Weighted clusters for the spin-1/2 Heisenberg model on the face-centred cubic lattice

Spins 1/2 sit on the infinite face-centred cubic lattice. Its 3D cell has one site (A), and A(1,0,0) is A shifted by (1,0,0) cells. Each cell's six bonds are equivalent, with J = 1: A–A(1,0,0), A–A(0,1,0), A–A(0,0,1), A–A(1,−1,0), A–A(1,0,1), A–A(0,1,1).
H = Σ J Sᵢ·Sⱼ counts each bond once, with ħ = 1. Bound the ground-state energy per site, e.

Bounds are rounded outwards (lower ones down, upper ones up), and a tiny safety margin can shift even round values. Gaps and percentages come from the printed numbers.

Let c be the mean of ⟨S·S⟩ over the bonds. Then e = 6c. Adding angular momenta shows 3c ≥ −3/4 on a triangle (A, A(1,0,0), A(0,0,−1)). Multiplying by 2 gives e ≥ −1.5000.

Any state bounds e from above. These repeat a unit along the given cell vectors, perhaps with commuting or disjoint gates on top, so that interval arithmetic can evaluate them on the infinite lattice.
optimized unit | repeated by | e ≤
two unentangled spins | (1,0,0) (1,−1,1) (0,1,1) | −0.5 + 10⁻⁶
two spins with 12 commuting gates exp(−iθSᶻSᶻ), one a bond, in local axes | (1,0,0) (1,−1,1) (0,1,1) | −0.6767
one 16-site cluster | (3,0,1) (1,−2,1) (0,2,2) | −0.6259
one 16-site cluster joined by four 4-site gates | (3,0,1) (1,−2,1) (0,2,2) | −0.6738

For Anderson's cluster bound, spread one cell's total coupling, 6 for c, over the matching terms in a cluster, to make an operator W. Averaged over its symmetry copies, ⟨W⟩ = e in the ground state, so e ≥ λ for its lowest eigenvalue λ. The weights can be tuned, and other terms added with weights that cancel over equivalent places, since neither changes that average. These are six of 49 clusters tried with tuned weights, each the best trade-off of bound and simplicity in its size range, except IV, picked as a weaker contrast:
I, a triangle with two of its 22 neighbours: A, A(1,0,0), A(0,0,−1), A(0,1,0), A(0,−1,−1)
II, A with seven of its twelve neighbours: A, A(−1,0,0), A(0,1,1), A(0,−1,−1), A(0,−1,0), A(0,0,1), A(−1,1,0), A(−1,0,−1)
III, A with ten of its twelve neighbours: A, A(0,1,1), A(0,−1,−1), A(0,−1,0), A(0,0,1), A(−1,1,0), A(−1,0,−1), A(0,1,0), A(0,0,−1), A(1,−1,0), A(1,0,1)
IV, a square with six of its 26 neighbours and one further site: A, A(1,0,0), A(1,1,1), A(0,1,1), A(0,1,0), A(1,0,1), A(−1,1,1), A(0,2,2), A(−1,2,2), A(0,1,2), A(−1,2,1)
V, A with its twelve neighbours: A, A(1,0,0), A(−1,0,0), A(0,1,0), A(0,−1,0), A(0,0,1), A(0,0,−1), A(1,−1,0), A(−1,1,0), A(1,0,1), A(−1,0,−1), A(0,1,1), A(0,−1,−1)
VI, A with its twelve neighbours and two further sites: A, A(−1,0,0), A(0,1,1), A(0,−1,−1), A(0,−1,0), A(0,0,1), A(−1,1,0), A(−1,0,−1), A(1,0,0), A(0,1,0), A(0,0,−1), A(1,−1,0), A(1,0,1), A(−1,1,1), A(−1,−1,−1)

The table has certified lower bounds on e, with the number of free weights in brackets. The gap is from a row's best bound to the best trial state's energy, relative to that energy's magnitude, 0.6767.
cluster | sites | bonds | equal weights | tuned weights | added pair terms | added four-site terms | gap | seconds
I | 5 | 8 | −1.5001 | −1.3236 (4) | none free | −1.2134 (5) | 79% | <0.1
II | 8 | 17 | −1.3744 | −1.0759 (5) | −1.0674 (7) | −0.9948 (29) | 47% | 0.3
III | 11 | 26 | −1.2162 | −0.9558 (4) | −0.9452 (8) | −0.8859 (96) | 31% | 3
IV | 11 | 24 | −1.3454 | −1.2001 (2) | −1.1599 (4) | −1.1330 (12) | 67% | 0.5
V | 13 | 36 | −1.0104 | −0.8751 (1) | none free | −0.8639 (4) | 28% | 1
VI | 15 | 44 | −1.0798 | −0.8751 (14) | −0.8658 (32) | not run | 28% | 16
On V, tuned weights close 41% of the gap from −1.0104, added pair terms none and added four-site terms 3.4%. The 8 sites of II beat the 11 of IV by 0.1382.

Number the sites of V from 1 to 13. Each row's terms share its weight evenly.
for | terms | equal weight | mean in a ground state of that W | tuned weight
c | 1–2, 1–3, 1–4, 1–5, 1–6, 1–7, 1–8, 1–9, 1–10, 1–11, 1–12, 1–13 | 2 | −0.083 | 3.81
c | 2–4, 2–7, 2–8, 2–10, 3–5, 3–6, 3–9, 3–11, 4–7, 4–9, 4–12, 5–6, 5–8, 5–13, 6–10, 6–12, 7–11, 7–13, 8–10, 8–13, 9–11, 9–12, 10–12, 11–13 | 4 | −0.211 | 2.19
Equal weights let c be −0.211 on 2–4 but −0.083 on the equivalent 1–2. Tuning gives these two terms the weights 0.091 and 0.32, and both means become −0.146 in a mixture of the tuned W's lowest states. For total Sᶻ = 1/2, 3/2, 5/2, 7/2, 9/2, W's lowest levels are −0.8751, −0.8751, −0.8751, −0.7937, −0.6787, and no other sector goes below the least of them. With these rounded weights, interval Cholesky factorization proves W ≥ −0.8752, so e ≥ −0.8752. The table's −0.8751 comes from a separate certificate, with the weights tuned to seven decimals.

The best lower bound is the table's entry for V with added four-site terms, whose certificate isn't printed. So −0.8639 ≤ e ≤ −0.6767, which is 0.1767 to 0.3639 below the unentangled state's −0.5. Diagonalizing 15 sites with periods (2,1,2) (2,−2,−1) (1,1,−1) gives an uncertified −0.6000, which the upper bound rules out for the infinite lattice.